Counting the bound states of the well e^(−r) − e^(−6r)/2

In the continuum in three dimensions, H = −∇² + V(r) (ħ = 1, mass ½), with V(r) = −150(e^(−r) − e^(−6r)/2). For E = 0, −10 and −40, limit the number N(ℓ) of levels below E with angular momentum ℓ, and the total Σ(2ℓ + 1)N(ℓ).

Limits and their constants are rounded outwards to the digits shown (lower ones down, upper ones up), before being turned into whole counts. The tables' limits and the percentages come from the printed numbers.

In t = ln r, N(ℓ) counts the levels of −d²/dt² − q below −λ², where λ = ℓ + ½ and q = r²(E − V). At E = 0, q = 75r²(2 − e^(−5r))e^(−r), which peaks at r ≈ 2.0. As q ≤ 81.2 ≤ 9.5², only ℓ ≤ 8 can count (Hardy). Each nodal interval needs its own share of ∫q₊^p dt, where q₊ = max(q, 0) (Bargmann for p = 1, otherwise Glaser–Martin–Grosse–Thirring):
∫q₊ dt = 1775/12 ≈ 147.92, times 1/2, gives N ≤ 73.96/λ
∫q₊² dt = 7728900625/921984 ≈ 8382.9, times 3/16, gives N ≤ 1572/λ³
∫q₊⁴ dt ≈ 3.8817×10⁷, times 945/8192, gives N ≤ 4478000/λ⁷
Solvable wells in t, with y ∝ r^b, give both limits. Morse's c + A(2y − y²) has ⌈(√A − √(λ² − c))/|b| − ½⌉ levels. Pöschl and Teller's c + Ay/(1 + y)² has ⌈(√(A + b²/4) − 2√(λ² − c))/b − ½⌉ levels. A negative count means none. Interval arithmetic proves:
(a) Aimed at ℓ = 6, y = √(r/2) allows q ≥ −210.36 + 290(2y − y²), so N ≥ ⌈33.558 − 2√(λ² + 210.36)⌉.
(b) Aimed at ℓ = 0, y = (r/1.6)² allows q ≥ −8.84 + 316y/(1 + y)², so N ≥ ⌈8.402 − √(λ² + 8.84)⌉.
(c) Aimed at ℓ = 6, y = (r/1.9)^(5/2) allows q ≤ 17.68 + 272y/(1 + y)², so N ≤ ⌈6.116 − 4√(λ² − 17.68)/5⌉ for λ² > 17.68.
(d) Aimed at ℓ = 0, y = (r/1.8)² allows q ≤ 348y/(1 + y)², so N ≤ ⌈8.841 − λ⌉.
The table has the three integral limits that depend on λ, which are to be rounded down, and the lettered ones, which are to be rounded up. Then come the range that all the limits prove, and the true N from a validated node count.
ℓ | p=1 | p=2 | p=4 | (a) | (b) | (c) | (d) | proved | N
0 | 147.92 | 12600 | 574000000 | 4.53 | 5.38 | none | 8.35 | 6–9 | 7
1 | 49.4 | 466 | 263000 | 4.39 | 5.07 | none | 7.35 | 6–8 | 7
2 | 29.6 | 101 | 7340 | 4.12 | 4.51 | none | 6.35 | 5–7 | 6
3 | 21.2 | 36.7 | 696 | 3.71 | 3.80 | none | 5.35 | 4–6 | 5
4 | 16.5 | 17.3 | 120 | 3.18 | 3.008 | 4.84 | 4.35 | 4–5 | 4
5 | 13.5 | 9.45 | 29.5 | 2.53 | 2.14 | 3.28 | 3.35 | 3–4 | 3
6 | 11.4 | 5.73 | 9.14 | 1.77 | 1.25 | 2.16 | 2.35 | 2–3 | 2
7 | 9.87 | 3.73 | 3.36 | 0.90 | 0.33 | 1.15 | 1.35 | 1–2 | 1
8 | 8.71 | 2.56 | 1.40 | −0.07 | −0.61 | 0.21 | 0.35 | 0–1 | 1
The total, 220, is bracketed by 6 + 18 + 25 + 28 + 36 + 33 + 26 + 15 = 187 and 9 + 24 + 35 + 42 + 45 + 44 + 39 + 30 + 17 = 285. For ℓ ≤ 8, Bargmann alone allows 1287, and all the integrals 956. Numerically, as λ rises from ½, N drops at λ ≈ 1.7480, 3.0396, 4.2349, 5.3652, 6.4489, 7.4974 and 8.5187. These have Σλ ≈ 36.8527 and Σλ³ ≈ 1571.64, which are 50% and 99.98% of their Lieb–Thirring limits, 73.96 and 1572.

At E = −10, q = 5r²(−2 + 30e^(−r) − 15e^(−6r)), which peaks at r ≈ 1.4 and vanishes at 2.71. As q ≤ 52.94 ≤ 7.5², only ℓ ≤ 6 can count. The integrals are about 74.168, 2772.5 and 5509400, so N ≤ 37.09/λ, 519.9/λ³ and 635600/λ⁷.
(a) Aimed at ℓ = 4, y = (r/1.5)^(5/4) allows q ≥ −7.22 + 59(2y − y²), so N ≥ ⌈5.644 − 4√(λ² + 7.22)/5⌉.
(b) Aimed at ℓ = 0, y = (r/1.5)^(3/2) allows q ≥ −1.55 + 54(2y − y²), so N ≥ ⌈4.398 − 2√(λ² + 1.55)/3⌉.
(c) Aimed at ℓ = 4, y = (r/1.3)³ allows q ≤ 9.8 + 192y/(1 + y)², so N ≤ ⌈4.146 − 2√(λ² − 9.8)/3⌉ for λ² > 9.8.
(d) Aimed at ℓ = 0, y = (r/1.1)^(5/2) allows q ≤ 0.21 + 276y/(1 + y)², so N ≤ ⌈6.165 − 4√(λ² − 0.21)/5⌉.
ℓ | p=1 | p=2 | p=4 | (a) | (b) | (c) | (d) | proved | N
0 | 74.2 | 4160 | 81400000 | 3.45 | 3.50 | none | 6.01 | 4–7 | 4
1 | 24.8 | 155 | 37300 | 3.18 | 3.09 | none | 5.03 | 4–6 | 4
2 | 14.9 | 33.3 | 1050 | 2.70 | 2.53 | none | 4.20 | 3–5 | 3
3 | 10.6 | 12.2 | 98.8 | 2.11 | 1.92 | 3.11 | 3.39 | 3–4 | 3
4 | 8.25 | 5.71 | 17.1 | 1.45 | 1.28 | 1.991 | 2.59 | 2 | 2
5 | 6.75 | 3.13 | 4.18 | 0.74 | 0.63 | 1.14 | 1.79 | 1–2 | 1
6 | 5.71 | 1.90 | 1.30 | 0.01 | −0.02 | 0.35 | 0.98 | 1 | 1
The total, 94, is bracketed by 4 + 12 + 15 + 21 + 18 + 11 + 13 = 94 and 7 + 18 + 25 + 28 + 18 + 22 + 13 = 131.

At E = −40, q = 5r²(−8 + 30e^(−r) − 15e^(−6r)), which peaks at r ≈ 0.82 and vanishes at 1.32. As q ≤ 17.16 ≤ 4.5², only ℓ ≤ 3 can count. The integrals are about 20.112, 240.01 and 49707, so N ≤ 10.06/λ, 45.01/λ³ and 5735/λ⁷.
(a) Aimed at ℓ = 0, y = (r/0.82)^(3/2) allows q ≥ −1.82 + 18(2y − y²), so N ≥ ⌈2.328 − 2√(λ² + 1.82)/3⌉.
(b) Aimed at ℓ = 2, y = (r/0.74)⁴ allows q ≤ 4.36 + 60y/(1 + y)², so N ≤ ⌈1.500 − √(λ² − 4.36)/2⌉ for λ² > 4.36.
(c) Aimed at ℓ = 0, y = (r/0.72)^(5/2) allows q ≤ 0.08 + 72y/(1 + y)², so N ≤ ⌈2.931 − 4√(λ² − 0.08)/5⌉.
ℓ | p=1 | p=2 | p=4 | (a) | (b) | (c) | proved | N
0 | 20.2 | 361 | 735000 | 1.36 | none | 2.61 | 2–3 | 2
1 | 6.71 | 13.4 | 336 | 0.98 | none | 1.76 | 1–2 | 2
2 | 4.03 | 2.89 | 9.40 | 0.43 | 0.82 | 0.95 | 1 | 1
3 | 2.88 | 1.05 | 0.90 | −0.18 | 0.10 | 0.15 | 0 | 0
The total, 13, is bracketed by 2 + 3 + 5 = 10 and 3 + 6 + 5 = 14.